What an optimal T2′ certificate looks like

Example 1: BeCl⁺ at 2.45 Å (singlet), in aug-cc-pVDZ

BeCl⁺, with its nuclei 2.45 Å apart along z. We keep 8 electrons in 44 localized RHF/aug-cc-pVDZ orbitals, and freeze 12 core electrons. Filled in Hartree–Fock: 1 = σ(Be–Cl), 2 = s(Cl), 3 = px(Cl), 4 = py(Cl). Empty: 5 = sp(Be), 6 = px(Be), 7 = py(Be), 8 = σ*(Be–Cl). Outer (empty, and beyond the valence shells): 9–26 = s, s′, px, py, pz, px′, py′, pz′, dxy, dyz, dz², dxz, dx²−y², dxy′, dyz′, dz²′, dxz′, dx²−y²′ on Be; 27–44 = s, s′, px, py, pz, px′, py′, pz′, dxy, dyz, dz², dxz, dx²−y², dxy′, dyz′, dz²′, dxz′, dx²−y²′ on Cl.

H is the Hamiltonian in these orbitals, defined by its integrals rounded to doubles, and E₀ is its lowest singlet energy, in this finite basis and not the continuum. Energies are in millihartree, measured from the Hartree–Fock energy, rounded to −473.75853 hartree. Hartree–Fock means the solution that our iterations reach, which need not be the lowest. Bounds are proved, rounding errors included, and other numbers are only computed. The bounds are rounded outwards, and the windows between them come from the printed numbers. A solve can stop short of its optimum, usually by under 0.1 millihartree, so two solves of the same program can differ slightly.

A lower bound L comes from a semidefinite program that writes H − L as a sum of squares, plus terms that vanish at this electron number and spin. The P, Q and G conditions supply the squares O†O in which O is a sum of terms a_p a_q (P), of terms a†_p a†_q (Q), or of terms a†_p a_q and a constant (G). The T2′ condition supplies (C + u)†(C + u) + (C + v)(C + v)†, whose three-body parts cancel. Here C is a sum of cubic terms a†_p a_q a_r, and u and v are sums of single annihilators. We use the doublet part of T2′, in which C has spin ½ and is a sum of terms E_pq a_r, where E_pq = a†_p↑ a_q↑ + a†_p↓ a_q↓. The dual program minimizes the energy over one- and two-electron density matrices that give the vanishing terms a zero mean and no allowed square a negative one. No real state need have these relaxed density matrices. A square's mean is a quadratic form in its coefficients, so each condition says that this form's matrix has no negative eigenvalue. To write it, we normal-order the terms with respect to Hartree–Fock, and count distinct products of spin-orbital operators as orthonormal.

An upper bound comes from a trial state, for which we try two or more choices of orbitals and starting point, suggested by a rough solve with T2′, and keep the most promising. Apart from the bound, we compute the state's second-order perturbation correction, from a random sample of its terms if there are too many to sum. After the rough solve, each solve starts near the trial state's density matrices or from an earlier solution, so a relaxed value that hardly affects the lower bound can stay too close to the trial state's.

A selected-CI trial state of about 1.9 million determinants in natural orbitals gives E₀ ≤ −197.9, and second-order perturbation theory would lower its energy by 0.06. P, Q and G give E₀ ≥ −246.8, so the window between the bounds is 48.9 wide. Adding T2′ gives E₀ ≥ −200.1, a window of 2.2.

Where the energy is. The pair energy of two occupied orbitals is the mean of the terms of H that move an electron from each into the empty orbitals.
pair (a selection) | in the trial state | relaxed, with P, Q and G | relaxed, with T2′ too
1,1: σ(Be–Cl), σ(Be–Cl) | −27.7 | −32.7 | −27.8
1,4: σ(Be–Cl), py(Cl) | −21.6 | −22.6 | −21.8
2,2: s(Cl), s(Cl) | −11.5 | −20.9 | −11.7
2,4: s(Cl), py(Cl) | −15.6 | −19.2 | −15.8
3,3: px(Cl), px(Cl) | −17.1 | −21.3 | −17.2
3,4: px(Cl), py(Cl) | −26.4 | −26.2 | −26.5

Where the slack is. The certificate isn't unique, since a conserved quantity such as N̂ times an annihilator can be moved between C and u and v. We move all of those out of C, which makes its coefficients traceless. A block's weight is the sum of its squared coefficients, its rank counts its orthogonal squares that weigh over 1 millihartree, and its slack is the mean of its squares in the trial state. The slacks add up to the window, apart from rounding. A spin multiplet of squares counts once in the rank, and in full in the weight. With T2′, the ranks can depend on how many squares our solver starts with, and need not be what the optimum requires. With P, Q and G alone:
block | rank | weight | slack
singlet P | 794 | 87000 | 10.12
triplet P | 686 | 160000 | 9.02
singlet Q | 6 | 580 | 3.38
triplet Q | 1 | 41 | 0.04
singlet G | 359 | 37000 | 17.51
triplet G | 309 | 25000 | 8.69
With T2′:
block | rank | weight | slack
singlet P | 364 | 29000 | 0.04
triplet P | 340 | 41000 | 0.02
singlet Q | 1 | 92 | 0.05
triplet Q | 0 | under 1 | 0.00
singlet G | 160 | 2900 | 0.25
triplet G | 175 | 5600 | 0.01
T2′ | 60 | 55000 | 1.71

Dressed annihilators. The Hartree–Fock state is annihilated by a_s if s is empty and by a†_s if s is filled. So call a_s the leading term of s, in u if s is empty and in v if it is filled. Let Z be the Gram matrix of the T2′ squares' coefficients, shared equally between the two spins, and let W be its block on the leading terms. Column s of Z W⁻¹ defines a square τ_s with the coefficient 1 on the leading term of s and 0 on the other leading terms. Here W is nearly singular, so in forming the τ_s we don't count the leading term of 5. With no repulsion, W could be f − μ on the empty orbitals and μ − f on the filled ones, for the Fock matrix f and a Fermi level μ. The table compares them, for the valence orbitals and one outer orbital of each type. It then gives, in thousandths, the trial state's mean of the leading term's square alone (n_s or 1 − n_s, for one spin), its mean of τ_s, and the mean of τ_s at the relaxed density matrices of P, Q and G, where a negative value is a violation. We start the solver with each W_ss near |f_ss − μ|. We stop it once the bound has settled, so a W_ss that hardly affects the bound can still be well off its optimal value.
orbital (a selection) | f_ss | W_ss | leading term alone | τ_s | τ_s, relaxed
1 σ(Be–Cl) | −737 | 156 | 63.0 | 0.68 | −15.0
2 s(Cl) | −1168 | 474 | 19.1 | 0.33 | −14.2
3 px(Cl) | −641 | 31 | 30.3 | 1.57 | 20.3
4 py(Cl) | −641 | 31 | 30.3 | 1.56 | 20.4
5 sp(Be) | −255 | 81 | 7.1 | – | –
6 px(Be) | −198 | 80 | 9.2 | 0.18 | −1.0
7 py(Be) | −198 | 80 | 9.2 | 0.18 | −1.0
8 σ*(Be–Cl) | −168 | 92 | 52.6 | 0.35 | −3.4
9 outer s(Be) | 226 | 432 | 0.8 | 0.01 | 0.0
11 outer px(Be) | 90 | 334 | 0.1 | 0.01 | 0.0
17 outer dxy(Be) | 263 | 471 | 0.1 | 0.01 | 0.0
27 outer s(Cl) | 510 | 710 | 2.7 | 0.02 | −0.4
29 outer px(Cl) | 334 | 567 | 4.1 | 0.03 | −0.3
35 outer dxy(Cl) | 624 | 816 | 8.7 | 0.08 | −3.7

Off the diagonal:
orbitals (a selection) | f_st | W_st
1,2 (occupied) | −185 | 139
39,44 (empty) | −425 | −364
38,43 (empty) | −395 | −334
27,28 (empty) | −373 | −308
37,42 (empty) | −348 | −288

Double excitations. If the state has the amplitude t on the excitation i↑ j↓ → a↑ b↓, then to first order τ_a needs the term −t E_bj a_i and τ_i the term t E_jb a_a, in order to vanish on it. First-order perturbation theory with the diagonal of f gives t = −(ai|bj)/Δ, where Δ = f_aa + f_bb − f_ii − f_jj. The trial state's counterpart is ⟨a†_a↑ a†_b↓ a_j↓ a_i↑⟩.
i,j → a,b (a selection) | (ai|bj) | Δ | first-order t | trial state | coefficient in τ_a | in τ_i
1,1 → 5,5: σ(Be–Cl), σ(Be–Cl) → sp(Be), sp(Be) | 19 | 964 | −0.020 | −0.030 | – | −0.025
1,1 → 8,5: σ(Be–Cl), σ(Be–Cl) → σ*(Be–Cl), sp(Be) | 1 | 1051 | −0.001 | −0.039 | 0.003 | −0.042
1,1 → 8,8: σ(Be–Cl), σ(Be–Cl) → σ*(Be–Cl), σ*(Be–Cl) | 110 | 1138 | −0.097 | −0.154 | 0.125 | −0.151
1,1 → 37,37: σ(Be–Cl), σ(Be–Cl) → outer dz²(Cl), outer dz²(Cl) | 61 | 2766 | −0.022 | −0.020 | 0.025 | −0.019
1,2 → 8,8: σ(Be–Cl), s(Cl) → σ*(Be–Cl), σ*(Be–Cl) | −6 | 1569 | 0.004 | 0.037 | −0.028 | 0.031
1,2 → 37,8: σ(Be–Cl), s(Cl) → outer dz²(Cl), σ*(Be–Cl) | −41 | 2383 | 0.017 | 0.025 | −0.024 | 0.024
1,3 → 8,6: σ(Be–Cl), px(Cl) → σ*(Be–Cl), px(Be) | 29 | 1012 | −0.029 | −0.043 | 0.040 | −0.030
1,4 → 8,30: σ(Be–Cl), py(Cl) → σ*(Be–Cl), outer py(Cl) | 40 | 1544 | −0.026 | −0.021 | 0.019 | −0.023
2,1 → 5,8: s(Cl), σ(Be–Cl) → sp(Be), σ*(Be–Cl) | −13 | 1482 | 0.009 | 0.022 | – | 0.018
2,4 → 8,36: s(Cl), py(Cl) → σ*(Be–Cl), outer dyz(Cl) | 54 | 2253 | −0.024 | −0.028 | 0.021 | −0.033
3,3 → 8,8: px(Cl), px(Cl) → σ*(Be–Cl), σ*(Be–Cl) | 15 | 946 | −0.016 | −0.022 | 0.023 | −0.062
3,3 → 29,29: px(Cl), px(Cl) → outer px(Cl), outer px(Cl) | 52 | 1950 | −0.027 | −0.025 | 0.026 | −0.005
3,3 → 35,35: px(Cl), px(Cl) → outer dxy(Cl), outer dxy(Cl) | 85 | 2530 | −0.034 | −0.038 | 0.040 | −0.028
3,3 → 38,38: px(Cl), px(Cl) → outer dxz(Cl), outer dxz(Cl) | 84 | 2506 | −0.034 | −0.039 | 0.039 | −0.030
3,4 → 39,35: px(Cl), py(Cl) → outer dx²−y²(Cl), outer dxy(Cl) | 48 | 2530 | −0.019 | −0.019 | 0.021 | −0.012
4,3 → 36,38: py(Cl), px(Cl) → outer dyz(Cl), outer dxz(Cl) | 59 | 2506 | −0.024 | −0.026 | 0.028 | −0.023

Other terms. These are the largest coefficients of E_pq a_r in some of the τ_s. Before each we give the integral (sr|pq), to which its product with a†_s contributes.

τ_1, led by σ(Be–Cl):
p,q,r | (sr|pq) | coefficient
37,37,8: outer dz²(Cl), outer dz²(Cl), σ*(Be–Cl) | −122 | 0.21
38,38,8: outer dxz(Cl), outer dxz(Cl), σ*(Be–Cl) | −125 | 0.21
36,36,8: outer dyz(Cl), outer dyz(Cl), σ*(Be–Cl) | −125 | 0.21
2,2,8: s(Cl), s(Cl), σ*(Be–Cl) | −142 | 0.19
35,35,8: outer dxy(Cl), outer dxy(Cl), σ*(Be–Cl) | −115 | 0.18
39,39,8: outer dx²−y²(Cl), outer dx²−y²(Cl), σ*(Be–Cl) | −115 | 0.18
3,3,8: px(Cl), px(Cl), σ*(Be–Cl) | −114 | 0.18
4,4,8: py(Cl), py(Cl), σ*(Be–Cl) | −114 | 0.18

τ_39, led by outer dx²−y²(Cl):
p,q,r | (sr|pq) | coefficient
2,4,4: s(Cl), py(Cl), py(Cl) | −82 | −0.07
2,3,3: s(Cl), px(Cl), px(Cl) | 82 | 0.07
4,2,4: py(Cl), s(Cl), py(Cl) | −82 | −0.05
3,2,3: px(Cl), s(Cl), px(Cl) | 82 | 0.05
39,3,3: outer dx²−y²(Cl), px(Cl), px(Cl) | 85 | 0.04
39,4,4: outer dx²−y²(Cl), py(Cl), py(Cl) | 85 | 0.04
29,27,3: outer px(Cl), outer s(Cl), px(Cl) | 35 | 0.03
30,27,4: outer py(Cl), outer s(Cl), py(Cl) | −35 | −0.03

How the squares rebuild H. The term a†_s↑ a†_p↓ a_q↓ a_r↑ has the coefficient (sr|pq) in H. The T2′ squares supply it through products of a cubic term with a single operator from u or v, which can carry any of the four indices, and through products of two cubic terms. Up to rounding, the parts in each row add up to the integral.
integral (a selection) | value | single s | single r | single p | single q | two cubic terms | P | Q and G
(1,8|1,8) | 110 | 19 | 15 | 19 | 15 | 31 | 6 | 3
(1,37|8,37) | −47 | −3 | −22 | 0 | −13 | −3 | −2 | −4
(1,38|2,3) | −58 | −2 | −29 | −16 | −1 | −5 | 0 | −5
(2,4|2,4) | 106 | 35 | 2 | 35 | 2 | 0 | 1 | 30
(2,4|3,35) | 82 | 20 | 1 | 1 | 44 | 8 | 0 | 7
(3,35|3,35) | 85 | 1 | 32 | 1 | 32 | 3 | 7 | 10
(5,19|5,19) | 63 | 0 | 8 | 0 | 8 | 3 | 43 | 0
(31,34|31,34) | 60 | 4 | 5 | 4 | 5 | 28 | 14 | 1

Example 2: chlorine peroxide with its O2–O3 bond stretched to 2.15 Å, in 6-31G

The definitions and methods carry over from above, with every symbol now referring to this example.

Chlorine peroxide (Cl₂O₂, SMILES ClOOCl, with its heavy atoms numbered from the left), with its O2–O3 bond stretched from 1.32 to 2.15 Å. Its nuclei are fixed at these points, in Å:
Cl1 −2.071 0.19 −0.377
O2 −0.866 0.637 0.802
O3 0.866 −0.637 0.802
Cl4 2.071 −0.19 −0.377
We keep 26 electrons in 32 localized RHF/6-31G orbitals, and freeze 24 core electrons. Filled in Hartree–Fock: 1 = s(Cl1), 2 = p(Cl1), 3 = p′(Cl1), 4 = σ(Cl1–O2), 5 = s(O2), 6 = p(O2), 7 = σ(O2–O3), 8 = s(O3), 9 = p(O3), 10 = σ(O3–Cl4), 11 = s(Cl4), 12 = p(Cl4), 13 = p′(Cl4). Empty: 14 = σ*(Cl1–O2), 15 = σ*(O2–O3), 16 = σ*(O3–Cl4). Outer (empty, and beyond the valence shells): 17–20 = s, px, py, pz on Cl1; 21–24 = s, px, py, pz on O2; 25–28 = s, px, py, pz on O3; 29–32 = s, px, py, pz on Cl4.

Energies are in millihartree, measured from the Hartree–Fock energy, rounded to −1068.21643 hartree.

A selected-CI trial state of about 2 million determinants in localized orbitals gives E₀ ≤ −481.4, and second-order perturbation theory would lower its energy by 8.4. P, Q and G give E₀ ≥ −605.5, so the window between the bounds is 124.1 wide. Adding T2′ gives E₀ ≥ −498.5, a window of 17.1.

Where the energy is.
pair (a selection) | in the trial state | relaxed, with P, Q and G | relaxed, with T2′ too
1,1: s(Cl1), s(Cl1) | −4.4 | −7.1 | −4.7
4,4: σ(Cl1–O2), σ(Cl1–O2) | −27.6 | −29.6 | −27.7
5,6: s(O2), p(O2) | −9.9 | −13.1 | −10.4
6,7: p(O2), σ(O2–O3) | −9.3 | −10.5 | −9.7
7,7: σ(O2–O3), σ(O2–O3) | −80.8 | −53.4 | −74.2
7,8: σ(O2–O3), s(O3) | −7.4 | −9.3 | −7.6
7,10: σ(O2–O3), σ(O3–Cl4) | −12.7 | −15.7 | −13.1
8,8: s(O3), s(O3) | −9.1 | −13.1 | −9.5
8,10: s(O3), σ(O3–Cl4) | −8.9 | −11.1 | −9.4
9,9: p(O3), p(O3) | −9.2 | −10.6 | −9.7
9,10: p(O3), σ(O3–Cl4) | −13.8 | −14.4 | −14.3
10,12: σ(O3–Cl4), p(Cl4) | −9.0 | −10.6 | −9.6

Where the slack is. With P, Q and G alone:
block | rank | weight | slack
singlet P | 149 | 7000 | 7.32
triplet P | 100 | 25000 | 10.83
singlet Q | 65 | 5300 | 15.70
triplet Q | 29 | 1700 | 4.41
singlet G | 237 | 35000 | 64.45
triplet G | 150 | 13000 | 21.26
With T2′:
block | rank | weight | slack
singlet P | 30 | 1400 | 0.06
triplet P | 10 | 210 | 0.00
singlet Q | 27 | 2700 | 0.74
triplet Q | 5 | 84 | 0.01
singlet G | 36 | 4500 | 2.52
triplet G | 9 | 230 | 0.01
T2′ | 37 | 45000 | 13.67

Dressed annihilators. Here W is nearly singular, so in forming the τ_s we don't count the leading terms of 6, 9 and 15.
orbital (a selection) | f_ss | W_ss | leading term alone | τ_s | τ_s, relaxed
1 s(Cl1) | −1048 | 585 | 6.7 | 0.38 | −6.3
2 p(Cl1) | −524 | 103 | 25.1 | 3.64 | −16.5
3 p′(Cl1) | −520 | 85 | 5.4 | 1.02 | −11.4
4 σ(Cl1–O2) | −821 | 348 | 41.1 | 1.63 | −12.2
5 s(O2) | −1178 | 486 | 14.1 | 1.19 | −10.7
6 p(O2) | −611 | 43 | 9.5 | – | –
7 σ(O2–O3) | −530 | 96 | 212.6 | 8.74 | −47.1
8 s(O3) | −1178 | 483 | 14.1 | 1.17 | −10.6
9 p(O3) | −611 | 43 | 9.5 | – | –
10 σ(O3–Cl4) | −821 | 348 | 41.1 | 1.63 | −12.2
11 s(Cl4) | −1048 | 584 | 6.7 | 0.38 | −6.3
12 p(Cl4) | −524 | 103 | 25.1 | 3.63 | −16.5
13 p′(Cl4) | −520 | 85 | 5.4 | 1.01 | −11.4
14 σ*(Cl1–O2) | 91 | 102 | 46.5 | 3.17 | −12.6
15 σ*(O2–O3) | −75 | 14 | 255.2 | – | –
16 σ*(O3–Cl4) | 91 | 101 | 46.5 | 3.13 | −12.6
17 outer s(Cl1) | 530 | 553 | 3.3 | 0.23 | −1.3
18 outer px(Cl1) | 605 | 628 | 3.0 | 0.27 | −1.8
21 outer s(O2) | 1490 | 1370 | 4.5 | 0.22 | −1.7
22 outer px(O2) | 1304 | 1174 | 4.4 | 0.26 | −2.8

Off the diagonal:
orbitals (a selection) | f_st | W_st
4,5 (occupied) | −284 | 212
1,4 (occupied) | −198 | 163
7,8 (occupied) | −93 | 60
9,13 (occupied) | −64 | 56
21,25 (empty) | −119 | −105
21,26 (empty) | 112 | 104
21,24 (empty) | −91 | −89
16,25 (empty) | −90 | −69

Double excitations.
i,j → a,b (a selection) | (ai|bj) | Δ | first-order t | trial state | coefficient in τ_a | in τ_i
1,1 → 14,14: s(Cl1), s(Cl1) → σ*(Cl1–O2), σ*(Cl1–O2) | 63 | 2278 | −0.028 | −0.030 | 0.026 | −0.045
1,4 → 14,14: s(Cl1), σ(Cl1–O2) → σ*(Cl1–O2), σ*(Cl1–O2) | −19 | 2051 | 0.009 | 0.032 | −0.026 | 0.031
4,2 → 14,15: σ(Cl1–O2), p(Cl1) → σ*(Cl1–O2), σ*(O2–O3) | −44 | 1361 | 0.032 | 0.032 | −0.028 | 0.052
4,7 → 14,15: σ(Cl1–O2), σ(O2–O3) → σ*(Cl1–O2), σ*(O2–O3) | −80 | 1367 | 0.059 | 0.038 | −0.063 | 0.069
6,6 → 23,23: p(O2), p(O2) → outer py(O2), outer py(O2) | 70 | 3604 | −0.019 | −0.022 | 0.023 | –
7,4 → 14,15: σ(O2–O3), σ(Cl1–O2) → σ*(Cl1–O2), σ*(O2–O3) | −10 | 1367 | 0.007 | 0.030 | −0.024 | 0.044
7,7 → 14,15: σ(O2–O3), σ(O2–O3) → σ*(Cl1–O2), σ*(O2–O3) | −6 | 1076 | 0.006 | 0.023 | 0.062 | 0.052
7,7 → 15,15: σ(O2–O3), σ(O2–O3) → σ*(O2–O3), σ*(O2–O3) | 233 | 910 | −0.256 | −0.334 | – | −0.529
7,8 → 15,15: σ(O2–O3), s(O3) → σ*(O2–O3), σ*(O2–O3) | −9 | 1558 | 0.006 | 0.045 | – | 0.115
7,12 → 15,15: σ(O2–O3), p(Cl4) → σ*(O2–O3), σ*(O2–O3) | 12 | 904 | −0.013 | −0.079 | – | −0.098
8,8 → 16,16: s(O3), s(O3) → σ*(O3–Cl4), σ*(O3–Cl4) | 68 | 2538 | −0.027 | −0.034 | 0.047 | −0.061
9,9 → 16,16: p(O3), p(O3) → σ*(O3–Cl4), σ*(O3–Cl4) | 23 | 1404 | −0.016 | −0.022 | 0.035 | –
9,9 → 28,28: p(O3), p(O3) → outer pz(O3), outer pz(O3) | 76 | 3622 | −0.021 | −0.024 | 0.025 | –
10,8 → 16,25: σ(O3–Cl4), s(O3) → σ*(O3–Cl4), outer s(O3) | −77 | 3580 | 0.022 | 0.021 | −0.022 | 0.026
10,10 → 16,16: σ(O3–Cl4), σ(O3–Cl4) → σ*(O3–Cl4), σ*(O3–Cl4) | 179 | 1824 | −0.098 | −0.135 | 0.141 | −0.149
12,12 → 15,15: p(Cl4), p(Cl4) → σ*(O2–O3), σ*(O2–O3) | 27 | 898 | −0.030 | −0.031 | – | −0.100

Other terms.

τ_7, led by σ(O2–O3):
p,q,r | (sr|pq) | coefficient
5,5,15: s(O2), s(O2), σ*(O2–O3) | 238 | −0.78
8,8,15: s(O3), s(O3), σ*(O2–O3) | −238 | 0.78
5,15,5: s(O2), σ*(O2–O3), s(O2) | 67 | −0.65
8,15,8: s(O3), σ*(O2–O3), s(O3) | −67 | 0.63
21,21,15: outer s(O2), outer s(O2), σ*(O2–O3) | 161 | −0.63
25,25,15: outer s(O3), outer s(O3), σ*(O2–O3) | −161 | 0.63
4,4,15: σ(Cl1–O2), σ(Cl1–O2), σ*(O2–O3) | 158 | −0.55
10,10,15: σ(O3–Cl4), σ(O3–Cl4), σ*(O2–O3) | −158 | 0.55

τ_12, led by p(Cl4):
p,q,r | (sr|pq) | coefficient
29,29,12: outer s(Cl4), outer s(Cl4), p(Cl4) | 384 | −0.34
5,5,15: s(O2), s(O2), σ*(O2–O3) | 72 | −0.34
11,11,15: s(Cl4), s(Cl4), σ*(O2–O3) | −71 | 0.33
13,13,15: p′(Cl4), p′(Cl4), σ*(O2–O3) | −56 | 0.31
32,32,12: outer pz(Cl4), outer pz(Cl4), p(Cl4) | 366 | −0.31
31,31,12: outer py(Cl4), outer py(Cl4), p(Cl4) | 383 | −0.30
11,11,12: s(Cl4), s(Cl4), p(Cl4) | 519 | −0.29
30,30,12: outer px(Cl4), outer px(Cl4), p(Cl4) | 372 | −0.29

τ_13, led by p′(Cl4):
p,q,r | (sr|pq) | coefficient
8,9,8: s(O3), p(O3), s(O3) | −5 | −0.26
8,8,9: s(O3), s(O3), p(O3) | −9 | −0.16
13,13,13: p′(Cl4), p′(Cl4), p′(Cl4) | 543 | −0.16
32,32,13: outer pz(Cl4), outer pz(Cl4), p′(Cl4) | 383 | −0.16
31,31,13: outer py(Cl4), outer py(Cl4), p′(Cl4) | 389 | −0.15
10,16,13: σ(O3–Cl4), σ*(O3–Cl4), p′(Cl4) | −99 | 0.13
30,30,13: outer px(Cl4), outer px(Cl4), p′(Cl4) | 375 | −0.13
25,28,8: outer s(O3), outer pz(O3), s(O3) | −2 | −0.12

τ_16, led by σ*(O3–Cl4):
p,q,r | (sr|pq) | coefficient
13,13,10: p′(Cl4), p′(Cl4), σ(O3–Cl4) | −99 | −0.23
11,11,10: s(Cl4), s(Cl4), σ(O3–Cl4) | −122 | −0.23
11,11,16: s(Cl4), s(Cl4), σ*(O3–Cl4) | 423 | 0.22
8,8,8: s(O3), s(O3), s(O3) | −50 | −0.20
12,12,10: p(Cl4), p(Cl4), σ(O3–Cl4) | −90 | −0.20
8,8,10: s(O3), s(O3), σ(O3–Cl4) | 223 | 0.19
13,13,16: p′(Cl4), p′(Cl4), σ*(O3–Cl4) | 403 | 0.18
29,29,10: outer s(Cl4), outer s(Cl4), σ(O3–Cl4) | −60 | −0.18

How the squares rebuild H.
integral (a selection) | value | single s | single r | single p | single q | two cubic terms | P | Q and G
(4,14|4,14) | 179 | 40 | 16 | 40 | 16 | 27 | 0 | 40
(4,14|24,14) | 67 | 12 | −1 | 25 | −12 | 15 | −1 | 28
(5,6|21,24) | −67 | −27 | −3 | −4 | −22 | −10 | 0 | 0
(7,8|15,8) | −67 | 0 | −24 | −1 | −24 | −6 | 0 | −11
(7,15|7,15) | 233 | 37 | 10 | 37 | 10 | 82 | 0 | 57
(7,15|22,15) | −73 | −5 | −1 | −29 | 1 | −18 | 0 | −21
(8,9|8,9) | 150 | 27 | 3 | 27 | 3 | 0 | 0 | 89
(11,13|11,13) | 115 | 12 | 4 | 12 | 4 | 1 | 0 | 82
(21,23|21,23) | 85 | 3 | 18 | 3 | 18 | 13 | 30 | 0
(21,24|21,24) | 82 | 1 | 17 | 1 | 17 | 17 | 28 | 1